Anisotropic Rabi model with a Kerr term: sixth level of a sector

A doublet (σz = ±1, σ₊ = σ₋† = |↑⟩⟨↓|) couples to an untruncated oscillator a. In units of a's quantum,
H = a†a + 2.5σz + 0.5a†²a² + 0.8(aσ₊ + a†σ₋) + 0.2(a†σ₊ + aσ₋).
Enclose the sixth-lowest eigenvalue E among the states that H connects to |0,↓⟩ (no quanta).

Bounds are rounded outwards (lower ones down, upper ones up). Gaps and percentage errors come from the printed numbers.

aσ₊ annihilates |0,↓⟩, and a†σ₊ and a†σ₋ alternately generate |0,↓⟩, |1,↑⟩, |2,↓⟩, |3,↑⟩, |4,↓⟩, …. In this chain d(n) = ⟨n|H|n⟩ and β(n) = ⟨n−1|H|n⟩², counting sites from 0.
|2j,↓⟩: d(2j) = 2j − 2.5 + 0.5(2j)(2j−1) = 2j² + j − 2.5, β(2j) = 0.64(2j).
|2j+1,↑⟩: d(2j+1) = (2j+1) + 2.5 + 0.5(2j+1)(2j) = 2j² + 3j + 3.5, β(2j+1) = 0.04(2j+1).
Thus d = −2.5, 3.5, 0.5, 8.5, 7.5, 17.5, 18.5, 30.5, … and β = 0, 0.04, 1.28, 0.12, 2.56, 0.2, 3.84, 0.28, ….

For any weight q > 0, a link can lower the energy by at most qψ(n)² + (β/q)ψ(n−1)², by a completed square. So H ≥ diag R, with R(n) = d(n) − q(n) − β(n+1)/q(n+1) and q(0) = 0. For the tail, q(2j) = 0.4(2j) and q(2j+1) = 0.4(2j+1) give
R(2j) = 2j² + j − 2.5 − 0.4(2j) − 0.1 = 2j² + 0.2j − 2.6,
R(2j+1) = 2j² + 3j + 3.5 − 0.4(2j+1) − 1.6 = 2j² + 2.2j + 1.5.
Beyond site 8, R(n) ≥ R(9) = 42.3 ≥ x = 15.984, so there the pivots of H − x, eliminated inwards by p(n) = d(n) − x − β(n+1)/p(n+1), are at least q(n). From q(9) = 3.6, rounding down:
p(8): 17.516 − 0.36/3.6 → 17.416
p(7): 14.516 − 5.12/17.416 → 14.222
p(6): 2.516 − 0.28/14.222 → 2.496
p(5): 1.516 − 3.84/2.496 → −0.023
p(4): −8.484 + 0.2/0.023 → 0.211
p(3): −7.484 − 2.56/0.211 → −19.617
p(2): −15.484 + 0.12/19.617 → −15.478
p(1): −12.484 + 1.28/15.478 → −12.402
p(0): −18.484 + 0.04/12.402 → −18.481
With five negative pivots, Sylvester's law of inertia allows at most five levels below x, so E ≥ 15.984.

Cutting the chain after site 8 can only raise each level (Ritz). At x = 15.986, rounding up:
p(8): 17.514 → 17.514
p(7): 14.514 − 5.12/17.514 → 14.222
p(6): 2.514 − 0.28/14.222 → 2.495
p(5): 1.514 − 3.84/2.495 → −0.025
p(4): −8.486 + 0.2/0.025 → −0.486
p(3): −7.486 + 2.56/0.486 → −2.218
p(2): −15.486 + 0.12/2.218 → −15.431
p(1): −12.486 + 1.28/15.431 → −12.403
p(0): −18.486 + 0.04/12.403 → −18.482
Six are negative, so E < 15.986.

Likewise, with more digits and enough sites to converge, for levels 1 to 7:
level | uncoupled | lower | upper
1 | −2.5 | −2.5072 | −2.5071
2 | 0.5 | 0.1092 | 0.1093
3 | 3.5 | 3.8814 | 3.8815
4 | 7.5 | 6.3194 | 6.3195
5 | 8.5 | 9.6756 | 9.6757
6 | 17.5 | 15.9854 | 15.9855
7 | 18.5 | 20.0113 | 20.0114
Levels 3 and 4 stay at least 2.43 apart.

Levels 5 to 7 have the mean spacing D ≈ 5.17. Each row is a separate certificate, whose pivots keep more digits than the worked ones.
last site kept | lower (pivots) | upper (chain cut there) | gap/D | time
5 | 15.92 | 17.53 | 0.31 | 3 ms
6 | 15.954 | 15.993 | 0.0075 | 5 ms
7 | 15.98465 | 15.98557 | 1.8e-4 | 4 ms
8 | 15.98541685 | 15.98541774 | 1.7e-7 | 3 ms
9 | 15.9854176298 | 15.9854176353 | 1.1e-9 | 5 ms

The uncertified eigenvector's largest weights are 62% on |5,↑⟩ and 38% on |6,↓⟩, with ⟨a†a⟩ ≈ 5.38 and ⟨σz⟩ ≈ 0.235. Second-order perturbation theory about site 5 gives 17.5 + 0.2/10 − 3.84/1 ≈ 13.680, which is too low by 45% of D.